An electron around a charged core in a ring: local-energy bounds

In effective atomic units, H = −½∇² − 1/r acts in the 2D continuum region 3 < r < 6, with ψ = 0 on both walls. States go as e^(imφ). Bound E, the lowest level with m = −1, from both sides. Levels are counted within that sector.

Bounds, including intermediate ones, are rounded outwards (lower ones down, upper ones up). Gaps and shortfalls come from the printed numbers.

Since −1/r ≥ −1/3, and the lowest level without it is at least 0.5676, E ≥ 0.2342. Removing the walls at r = 3 and 6 lowers every level, to the Coulomb level n = 1 + 1/2 = 3/2, so E ≥ −1²/(2·1.5²) ≥ −0.2223. A share 0.63 of the kinetic energy holds −1/r above its level n = 3/2, −(2/9)/0.63. The other 0.37 sees the empty cavity, whose lowest level exceeds 0.5676, so E ≥ 0.37·0.5676 − (2/9)/0.63 ≥ −0.1428.

Put r = 3 + 3x and write the radial function as f(x). On 0 < x < 1,
  Hf = [−(1 + 2x + x²)f″ − (1 + x)f′ − (5 + 6x)f]/(18 + 36x + 18x²).
The boundary conditions are f(0) = 0 and f(1) = 0. If f > 0 inside, E lies between the extremes of the local energy e = Hf/f (Barta). For e to stay finite, f needs f″(0) = −f′(0) and f″(1) = −½f′(1).

For f = a₀ + a₁x + a₂x² + a₃x³ + a₄x⁴ that means a₀ = 0, a₁ + 2a₂ = 0, a₀ + a₁ + a₂ + a₃ + a₄ = 0 and a₁ + 6a₂ + 15a₃ + 28a₄ = 0, so f = 26x − 13x² − 32x³ + 19x⁴ = x(1 − x)(26 + 13x − 19x²). Then e = (38 + 109x + 107x² + 38x³)/(156 + 390x + 198x² − 150x³ − 114x⁴), which is least at x = 0 and greatest at x = 1, so 19/78 ≤ E ≤ 73/120.

Degree 5 allows:
  f = x(1 − x)(6 + 3x − 7x² + 2x³) = 6x − 3x² − 10x³ + 9x⁴ − 2x⁵,
  f′ = 6 − 6x − 30x² + 36x³ − 10x⁴,
  f″ = −6 − 60x + 108x² − 40x³,
  (18 + 36x + 18x²)·Hf = 42x + 33x² − 54x³ − 39x⁴ + 6x⁵ + 12x⁶,
  e = (14 + 25x + 7x² − 6x³ − 4x⁴)/(36 + 90x + 30x² − 54x³ − 18x⁴ + 12x⁵).
Expand both polynomials in x^j(1 − x)^(5 − j):
j | numerator | denominator | ratio
0 | 14 | 36 | 0.3889
1 | 95 | 270 | 0.3519
2 | 247 | 750 | 0.3293
3 | 305 | 936 | 0.3259
4 | 175 | 504 | 0.3472
5 | 36 | 96 | 0.3750
The denominators are positive, so f has no other zero and e is a weighted mean of the ratios. Rows 3 and 0, rounded outwards, prove 0.3258 ≤ E ≤ 0.3889.

Degree 7 does better:
  f = x(1 − x)(72 + 36x − 74x² − x³ + 20x⁴ − 5x⁵) = 72x − 36x² − 110x³ + 73x⁴ + 21x⁵ − 25x⁶ + 5x⁷,
  f′ = 72 − 72x − 330x² + 292x³ + 105x⁴ − 150x⁵ + 35x⁶,
  f″ = −72 − 660x + 876x² + 420x³ − 750x⁴ + 210x⁵,
  (18 + 36x + 18x²)·Hf = 444x + 666x² − 708x³ − 1068x⁴ + 372x⁵ + 444x⁶ − 120x⁷ − 30x⁸,
  e = (74 + 185x + 67x² − 111x³ − 49x⁴ + 25x⁵ + 5x⁶)/(216 + 540x + 210x² − 339x³ − 168x⁴ + 102x⁵ + 30x⁶ − 15x⁷).
Expand both polynomials in x^j(1 − x)^(7 − j):
j | numerator | denominator | ratio
0 | 74 | 216 | 0.34259
1 | 703 | 2052 | 0.34259
2 | 2731 | 7986 | 0.34197
3 | 5589 | 16371 | 0.34140
4 | 6467 | 18936 | 0.34152
5 | 4211 | 12300 | 0.34236
6 | 1427 | 4176 | 0.34171
7 | 196 | 576 | 0.34028
Rows 7 and 0, rounded outwards, prove 0.34027 ≤ E ≤ 0.34260.

The next level in the sector is Δ ≈ 1.64 higher. Polynomials fitted to flatten e about a numerical solution's energy, checked exactly, give:
degree | lower | upper | gap/Δ | seconds
6 | 0.336 | 0.349 | 0.0079 | 0.008
8 | 0.34174 | 0.34186 | 7.3e-5 | 0.01
10 | 0.34179809 | 0.34179848 | 2.4e-7 | 0.02

At E ≈ 0.3418 the eigenfunction's series begins x − 0.5x² − 1.53x³ + 1.01x⁴ + 0.269x⁵, and f/72 begins x − 0.5x² − 1.53x³ + 1.01x⁴ + 0.292x⁵. The printed f of degree 7 has ⟨r⟩ ≈ 4.485, against 4.485 for the eigenfunction (both uncertified). Its bounds are 0.0014 Δ apart, while its mean energy is only 8.3e-9 Δ above E (from unrounded values). The comparison bounds fall short of the best upper bound by 0.066 Δ (potential's minimum), 0.34 Δ (free atom) and 0.30 Δ (shared kinetic energy).

Local-energy bounds on the same level as the outer wall moves:
outer wall's r | lower | upper
5.1 | 0.8932 | 0.8933
5.7 | 0.4644 | 0.4645
6 | 0.3417 | 0.3418
6.9 | 0.1337 | 0.1338